Local energies of the spin-1 Heisenberg bond-alternating chain with single-ion anisotropy

Each cell n ∈ ℤ has spins aₙ and bₙ of length 1 (ħ = 1), and

H = Σₙ [aₙ·bₙ + 2 [bₙ·aₙ₊₁ + (aᶻₙ)² + (bᶻₙ)²]].

Bound the ground-state energy per cell, e, by Barta's inequality with Jastrow functions.

Bounds are rounded outwards (lower ones down, upper ones and ⟨H⟩ up), but values after ≈ are rounded to the nearest. Gaps come from the printed bounds.

Turning every aₙ by π about z leaves no positive off-diagonal element. The ground state is then nonnegative, so for any ψ > 0, e is an average of the local energy Hψ/ψ per cell over configurations, and at least its minimum. For spins of length s and z component m, put ψ = φ Π √binomial(2s, s + m). A step from m to m ± 1 then contributes s ∓ m in place of a square root. A pattern lists the sites in the order a₁, b₁, a₂, … and repeats. In patterns, +, 0 and − are m = 1, 0 and −1.

For φ = 1 the local energy is 7 on ++, −1 on +0, −5 on +−, −3 on 00 and −2 on +000, and a search of all patterns finds nothing lower than −5.

For φ = Πₙ u^((aᶻₙ)² + (bᶻₙ)²), lowering aᶻₙ and raising bᶻₙ multiplies φ by u^(−2aᶻₙ + 2bᶻₙ + 2); lowering bᶻₙ and raising aᶻₙ₊₁, by u^(−2bᶻₙ + 2aᶻₙ₊₁ + 2) (with the values before the move).

pattern | local energy | at u = 9/8
++ | 7 | 7.0000
+0 | −1 | −1.0000
+− | 1 − 6u⁻² | −3.7407
00 | −3u² | −3.7969
+00− | −2u⁻² − u² | −2.8459

Each piece of the local energy depends on at most two consecutive spins, so a configuration is a path through overlapping words, and the lowest is a cycle. The table shows a few, including the lowest from a search of them all, the pattern 00, so e ≥ −243/64 ≈ −3.7969.

For φ = Πₙ u^((aᶻₙ)² + (bᶻₙ)²) v^(aᶻₙbᶻₙ) w^(bᶻₙaᶻₙ₊₁), lowering aᶻₙ and raising bᶻₙ multiplies φ by u^(−2aᶻₙ + 2bᶻₙ + 2) v^(aᶻₙ − bᶻₙ − 1) w^(−bᶻₙ₋₁ + aᶻₙ₊₁); lowering bᶻₙ and raising aᶻₙ₊₁, by u^(−2bᶻₙ + 2aᶻₙ₊₁ + 2) v^(−aᶻₙ + bᶻₙ₊₁) w^(bᶻₙ − aᶻₙ₊₁ − 1).

pattern | local energy | at u = 7/9, v = 5/6, w = 3/5
++ | 7 | 7.0000
+0 | 2 − w − 2v | −0.2667
+− | 1 − 2u⁻²vw² − 4u⁻²v²w | −2.7469
00 | −u²v⁻¹ − 2u²w⁻¹ | −2.7424
++−− | 3 − 4u⁻²v⁻²w | −2.7130
+−−+ | 5 − 2u⁻²vw⁻² | −2.6531

With words of four spins, the search finds no cycle below the pattern +−, so e ≥ −673/245 ≈ −2.7469.

A matrix-product state of bond dimension 32 gives e ≤ −2.360. Each row below optimizes one factor for every product of z components of its type and of even degree. Distances count places in the order above. The factors printed above were simplified, so a row of the same type can do better. A gap is the distance to −2.360 as a fraction of that bound's depth below the infinite-temperature energy of 8/3.

products | factors | e ≥ | gap | some lowest patterns | ⟨H⟩ in ψ | time
one site | 2 | −3.77201 | 28% | +−, 00, −+ | −0.733 | 0.01 s
pairs, distance ≤ 1 | 4 | −2.738 | 7.5% | +−, 00, −+ | −1.931 | 0.01 s
pairs, distance ≤ 2 | 6 | −2.738 | 7.5% | +−, 00, −+ | −1.875 | 0.01 s
pairs, distance ≤ 3 | 8 | −2.626 | 5.3% | +−, 00, −+ | −2.117 | 0.08 s
degree ≤ 4, distance ≤ 1 | 6 | −2.662 | 6.0% | +−, 00, −+ | −1.758 | 0.02 s
degree ≤ 4, distance ≤ 2 | 16 | −2.565 | 4.1% | +−, 00, −+ | −1.978 | 0.04 s

So local energies and that state give −2.565 ≤ e ≤ −2.360. The lower bound comes from the optimized factors of the row “degree ≤ 4, distance ≤ 2”, by a separate certificate that is not printed. For comparison, locally translation-invariant density matrices on six spins give e ≥ −2.431 (1 s), a gap of 0.071, which is 2.9 times narrower than the 0.205 of local energies. Altogether, with those density matrices, −2.431 ≤ e ≤ −2.360.